Positive operators on three qubits: is (A + B)² ≥ A²?

X, Y, Z are Pauli matrices, and a string is a product of them. Show that A and B are nonnegative, and decide whether (A + B)² ≥ A², as it would be for numbers.
  (a) A = 6 − 3X₁Z₂ + 2Z₃ − Y₁Y₃; B = 7 − 3Z₁X₃ + 4Y₁Y₃
  (b) A = 6 − 3X₁Z₂ + 2Z₃ + 2Y₁Y₃; B = 3 − Z₁X₃ − Y₁Y₃
  (c) A = 10 + 4X₁Z₂ − 3Z₃ + 4Y₁Y₃; B = 4 − 3Z₁X₃ − Y₁Y₃
  (d) A = 5 − 2X₁Z₂ − Z₃ − 3Y₁Y₃; B = 2 − Z₁X₃ − Y₁Y₃

Bounds are rounded outwards (lower ones down, upper ones up).

(a) A sum Σ aP of mutually anticommuting strings squares to Σ a², so it is at least −√(Σ a²). Splitting the terms into such groups,
  −3X₁Z₂ − Y₁Y₃ ≥ −√(9 + 1) = −√10
  2Z₃ ≥ −2
and A ≥ 4 − √10 ≥ 0.83. Likewise
  −3Z₁X₃ + 4Y₁Y₃ ≥ −7 (term by term)
and B ≥ 0. If A and B commuted, that would settle it. But AB − BA = −18iY₁Z₂X₃ − 24iZ₁Z₂Y₃ − 12iZ₁Y₃ − 16iY₁X₃.

Anticommuting pairs drop out of the symmetric product: AB + BA = 76 − 42X₁Z₂ + 28Z₃ + 6X₁Z₃ + 34Y₁Y₃ − 36Z₁X₃, and B² = 74 − 24X₁Z₃ − 42Z₁X₃ + 56Y₁Y₃. The question is whether M = (A + B)² − A² = AB + BA + B² = 150 + 2H is nonnegative, where H = −21X₁Z₂ + 14Z₃ − 9X₁Z₃ + 45Y₁Y₃ − 39Z₁X₃.

Take the state (unnormalized, with Z = 1 on ↑):
  2|↑↑↑⟩ + 3|↑↑↓⟩ − 2|↓↑↑⟩ + 3|↓↑↓⟩ on sites 1, 2 and 3, with ⟨Z₃⟩ = −5/13, ⟨X₁Z₂⟩ = 5/13, ⟨X₁Z₃⟩ = −1, ⟨Y₁Y₃⟩ = −12/13, ⟨Z₁X₃⟩ = 12/13
This gives ⟨H⟩ = −21·(5/13) + 14·(−5/13) − 9·(−1) + 45·(−12/13) − 39·(12/13) = −82. Then ⟨M⟩ = 150 + 2·(−82) = −14, so the inequality is false. M's least eigenvalue (uncertified) is about −14.000.

(b) Grouping the terms,
  −3X₁Z₂ + 2Y₁Y₃ ≥ −√(9 + 4) = −√13
  2Z₃ ≥ −2
and A ≥ 4 − √13 ≥ 0.39. Likewise
  −Z₁X₃ − Y₁Y₃ ≥ −2 (term by term)
and B ≥ 1. But AB − BA = −6iY₁Z₂X₃ + 6iZ₁Z₂Y₃ − 4iZ₁Y₃ + 4iY₁X₃.

Now AB + BA = 32 − 18X₁Z₂ + 12Z₃ − 4X₁Z₃ − 12Z₁X₃, and B² = 11 + 2X₁Z₃ − 6Z₁X₃ − 6Y₁Y₃. The question is whether M = AB + BA + B² = 43 + 2H is nonnegative, where H = −9X₁Z₂ + 6Z₃ − X₁Z₃ − 9Z₁X₃ − 3Y₁Y₃.

Grouping again,
  −9X₁Z₂ − 9Z₁X₃ ≥ −√(81 + 81) = −9√2
  6Z₃ − 3Y₁Y₃ ≥ −√(36 + 9) = −3√5
  −X₁Z₃ ≥ −1
So M ≥ 41 − 18√2 − 6√5 ≥ 2.127, and here the inequality holds. M's least eigenvalue is about 2.581.

(c) Grouping the terms,
  4X₁Z₂ + 4Y₁Y₃ ≥ −√(16 + 16) = −4√2
  −3Z₃ ≥ −3
and A ≥ 7 − 4√2 ≥ 1.34. Likewise
  −3Z₁X₃ − Y₁Y₃ ≥ −4 (term by term)
and B ≥ 0. But AB − BA = 24iY₁Z₂X₃ − 8iZ₁Z₂Y₃ + 18iZ₁Y₃ − 6iY₁X₃.

Now AB + BA = 72 + 32X₁Z₂ − 24Z₃ − 24X₁Z₃ + 12Y₁Y₃ − 60Z₁X₃, and B² = 26 + 6X₁Z₃ − 24Z₁X₃ − 8Y₁Y₃. The question is whether M = AB + BA + B² = 98 + 2H is nonnegative, where H = 16X₁Z₂ − 12Z₃ − 9X₁Z₃ + 2Y₁Y₃ − 42Z₁X₃.

Take the state:
  2|↑↓↑⟩ + |↑↓↓⟩ + 2|↓↓↑⟩ − |↓↓↓⟩ on sites 1, 2 and 3, with ⟨Z₃⟩ = 3/5, ⟨X₁Z₂⟩ = −3/5, ⟨X₁Z₃⟩ = 1, ⟨Y₁Y₃⟩ = ⟨Z₁X₃⟩ = 4/5
This gives ⟨H⟩ = 16·(−3/5) − 12·(3/5) − 9 + 2·(4/5) − 42·(4/5) = −289/5 = −57.8. Then ⟨M⟩ = 98 + 2·(−57.8) = −17.6, so the inequality is false. M's least eigenvalue is about −17.652.

(d) Grouping the terms,
  −2X₁Z₂ − 3Y₁Y₃ ≥ −√(4 + 9) = −√13
  −Z₃ ≥ −1
and A ≥ 4 − √13 ≥ 0.39. Likewise
  −Z₁X₃ − Y₁Y₃ ≥ −2 (term by term)
and B ≥ 0. But AB − BA = −4iY₁Z₂X₃ + 4iZ₁Z₂Y₃ + 2iZ₁Y₃ − 2iY₁X₃.

Now AB + BA = 26 − 8X₁Z₂ − 4Z₃ + 6X₁Z₃ − 22Y₁Y₃ − 10Z₁X₃, and B² = 6 + 2X₁Z₃ − 4Z₁X₃ − 4Y₁Y₃. The question is whether M = AB + BA + B² = 32 + 2H is nonnegative, where H = −4X₁Z₂ − 2Z₃ + 4X₁Z₃ − 13Y₁Y₃ − 7Z₁X₃.

Take the state:
  4|↑↑↑⟩ + 3|↑↑↓⟩ + 4|↓↑↑⟩ − 3|↓↑↓⟩ on sites 1, 2 and 3, with ⟨Z₃⟩ = ⟨X₁Z₂⟩ = 7/25, ⟨X₁Z₃⟩ = 1, ⟨Y₁Y₃⟩ = ⟨Z₁X₃⟩ = 24/25
This gives ⟨H⟩ = −4·(7/25) − 2·(7/25) + 4 − 13·(24/25) − 7·(24/25) = −16.88. Then ⟨M⟩ = 32 + 2·(−16.88) = −1.76, so the inequality is false. M's least eigenvalue is about −1.761.